Laser alignment of 4-bromocyclopentene at 50 GW/cm²

Treat 4-bromocyclopentene (SMILES BrC1CC=CC1), in one puckered conformation, as a rigid rotor with polarizabilities 13.15, 12 and 10.19 Å³ along its principal axes of inertia a, b and c (B3LYP/def2-SVPD), in a linearly polarized, nonresonant laser. With no angular momentum about the polarization, a state is a function of the polarization's direction n = (x, y, z) in that frame. In GHz, with L = −i n×∇ on the unit sphere, rounded rotational constants, a coupling of 0.3163 per Å³·GW/cm² and an isotropic shift dropped,

H = 5.2 L_x² + 1.44 L_y² + 1.32 L_z² − 46.8x² − 28.6y².

Ignoring nuclear spin, bound the ground level E, the distance δ to the lowest level that is odd under n → −n, and the alignment ⟨x²⟩. All claims are about this model, not about experiment.

Bounds, including derived ones, are rounded outwards (lower ones down, upper ones up). Percentages come from the printed numbers.

Write X = x², Y = y² and Z = z², so that X + Y + Z = 1. Since ‖(iL_x − w·yz)ψ‖² ≥ 0, L_x² ≥ w(Z − Y) − w²YZ for any real w, and cyclically for the other axes. The choices w = (−1.26, 4.8, −3.54) give

5.2 L_x² ≥ −6.552(Z − Y) − 8.25552YZ,
1.44 L_y² ≥ 6.912(X − Z) − 33.1776ZX,
1.32 L_z² ≥ −4.6728(Y − X) − 16.541712XY,

so H ≥ U ≈ −35.215X − 26.721Y − 13.464Z − 8.256YZ − 33.178ZX − 16.542XY. A quadratic on a triangle is lowest at a corner, or at a stationary point of an edge or of the inside. The corners give −35.215, −26.721 and −13.464, and the stationary points −36.199 at (0.828, 0, 0.172), −36.194 at (0.757, 0.243, 0) and −36.256 at (0.78, 0.126, 0.093). Hence E ≥ −36.26, where the potential alone gives −46.8.

The table shows what each square is worth, with the other w's optimized again. If the w's add to zero, U is the local energy of the exponential of a quadratic form, as in Barta's method. Slack is the distance to the best upper bound below, −35.093805255, relative to the zero-point energy 11.7.

choice | bound | slack
all three free | −36.26 | 10%
sum zero: (−1.26, 4.8, −3.54) | −36.26 | 10%
without 5.2 L_x² | −36.59 | 13%
without 1.44 L_y² | −40.51 | 46%
without 1.32 L_z² | −38.80 | 32%

Here the third free parameter gains almost nothing over Barta's form.

From above, |x|³ has ⟨x²⟩ = 7/9 and energy 2.76·9/5 − 46.8·7/9 − 28.6/9, so E ≤ −34.60, too high by 4.2% of the zero-point energy. To converge, keep the spherical harmonics of one parity up to degree J (Ritz's upper bound), and among the rest replace the potential by −46.8. That lowers H and leaves only degree J + 2 coupled, while higher degrees lie above 1.32(J + 4)(J + 5) − 46.8.

J (even, odd) | E | odd level | δ | time
0, 1 | [−45, −25] | [−39.6, −31.0] | [−15, 14] | 9 ms
2, 3 | [−36.3, −33.9] | [−35.19, −34.75] | [−1.3, 1.6] | 9 ms
4, 5 | [−35.112, −35.049] | [−35.0231, −35.0154] | [0.025, 0.097] | 10 ms
6, 7 | [−35.09394, −35.09321] | [−35.021361, −35.021300] | [0.07184, 0.07264] | 20 ms
8, 9 | [−35.0938058, −35.0938019] | [−35.02135156, −35.02135133] | [0.0724503, 0.0724545] | 20 ms
10, 11 | [−35.093805268, −35.093805255] | [−35.021351536, −35.021351534] | [0.0724537, 0.0724538] | 30 ms

This passes the three squares at J = 4. Without the laser δ would be 2.76, so it is now 0.026 of that. E is concave in the coefficient 46.8 of −x², with slope −⟨x²⟩. It is at least −34.7049 at 46.3 and −35.4839 at 47.3, and at most −35.0938 midway. So (−34.7049 + 35.0938)/0.5 ≤ ⟨x²⟩ ≤ (−35.0938 + 35.4839)/0.5, and the a axis of 4-bromocyclopentene has 0.7778 ≤ ⟨x²⟩ ≤ 0.7802. The last Ritz state has means (0.779, 0.126, 0.096) for (X, Y, Z), uncertified.

Gaps and ratios use the printed bounds unless stated. Intermediate decimals and uncertified values are each rounded from full precision.